Bottom of the lowest band, from local energies, in a square lattice with plane group p4gm

A particle in the infinite continuum has H = −∇² + V, where

V = −0.6 C₁ − C₂
C₁ = cos 2x + cos 2y
C₂ = sin 2x sin y − sin x sin 2y

Lengths are in units of a/2π and energies of (2πħ/a)²/2m, for a square of side a. Reciprocal vectors G = (h, j) have integer entries, and |G|² = h² + j². Bound the least energy E₀, which is measured from V's mean.

Bounds are rounded outwards (lower ones down, upper ones up). Percentages come from the printed numbers.

Term by term V ≥ −(0.6×2 + 1×2) = −3.2, and subdividing the cell proves V ≥ v = −1.49. To improve on E₀ ≥ −1.49, write H = (∇ + ∇S)†·(∇ + ∇S) + ε, with S real and periodic. Here ε = V + ∇²S − |∇S|² is the local energy of exp(−S). The first term is nonnegative and annihilates exp(−S), so min ε ≤ E₀ ≤ max ε (Barta).

Build S from C₁ and C₂. Each symmetrized wave C below has −∇²C = tC, so its coefficient in ∇Cᵢ·∇Cⱼ is that in CᵢCⱼ times (tᵢ + tⱼ − t)/2.

wave | t | size at most
C₁ | 4 | 2
C₂ | 5 | 2
C₃ = cos x cos y | 2 | 1
C₄ = cos 2x cos 2y | 8 | 1
C₅ = cos 3x cos y + cos x cos 3y | 10 | 2
C₆ = sin 3x sin 2y − sin 2x sin 3y | 13 | 2
C₇ = cos 4x + cos 4y | 16 | 2
C₈ = sin 4x sin y − sin x sin 4y | 17 | 2
C₉ = cos 3x cos 3y | 18 | 1
C₁₀ = cos 4x cos 2y + cos 2x cos 4y | 20 | 2

C₁² = 1 + 2 C₄ + (1/2) C₇, so |∇C₁|² = 4 − 2 C₇
C₁C₂ = −(1/2) C₂ − (1/2) C₆ + (1/2) C₈, so ∇C₁·∇C₂ = −C₂ + C₆ − 2 C₈
C₂² = 1/2 − (1/2) C₃ − (1/4) C₁ + (1/2) C₅ − (1/4) C₇ − (1/2) C₉ + (1/4) C₁₀, so |∇C₂|² = 5/2 − 2 C₃ − (3/4) C₁ + (3/4) C₇ + 2 C₉ − (5/4) C₁₀

For S = s₁C₁ + s₂C₂, ε has mean −4 s₁² − 2.5 s₂², and its terms include C₁ times −0.6 − 4 s₁ + 0.75 s₂² and C₂ times −1 − 5 s₂ + 2 s₁s₂.

The coefficients −0.15 and −0.2 would make ∇²S cancel V. Tuned for a term-by-term estimate, S = −0.14 C₁ − 0.19 C₂ gives
ε = −0.16865 − 0.012925 C₁ + 0.0032 C₂ + 0.0722 C₃ − 0.0532 C₆ + 0.012125 C₇ + 0.1064 C₈ − 0.0722 C₉ + 0.045125 C₁₀.
The waves add up to at most 0.6104 in size, so E₀ ≥ −0.780.

Tuned for the true minimum, S = −0.12 C₁ − 0.16 C₂ gives
ε = −0.1216 − 0.1008 C₁ − 0.1616 C₂ + 0.0512 C₃ − 0.0384 C₆ + 0.0096 C₇ + 0.0768 C₈ − 0.0512 C₉ + 0.032 C₁₀.
Subdivision proves −0.334 ≤ ε ≤ 0.44 everywhere.

Since min ε is concave in S, it can be maximized numerically, and then proved by subdivision. The listed waves join S in order of their terms' sizes in the last ε above. The shortfall is measured from the upper end of −0.168959 ≤ E₀ ≤ −0.168958, which Ritz's method and a Schur complement give in 489 fully symmetric functions (the ground state is positive, so it has that symmetry).

waves in S | rounded coefficients of C₁, C₂ | E₀ ≥ | relative shortfall | time
C₁ and C₂ | −0.12, −0.16 | −0.331 | 96% | 27 ms
+ C₆, C₈ | −0.14, −0.17 | −0.280 | 66% | 55 ms
+ C₃, C₉, C₁₀ | −0.14, −0.18 | −0.213 | 26% | 94 ms
+ C₄, C₅, C₇ | −0.14, −0.19 | −0.185 | 9.5% | 0.1 s
+ 10 more from the previous row's ε | −0.14, −0.19 | −0.1706 | 0.97% | 0.8 s
+ 20 more from the previous row's ε | −0.14, −0.19 | −0.16909 | 0.078% | 1.7 s

Add one wave to C₁ and C₂ and optimize again, for six of the eight others. C₃ with a rounded coefficient of 0.038 gives E₀ ≥ −0.307 (removing 15% of the shortfall), C₆ with −0.0066 gives −0.300 (19%) and C₈ with 0.0060 gives −0.282 (30%). C₇, C₉ and C₁₀ each remove little or nothing.

Second-order perturbation theory gives −0.6²×1/4 − 1²×(1/2)/5 ≈ −0.1900, which is provably too low, by about 12% of |E₀|.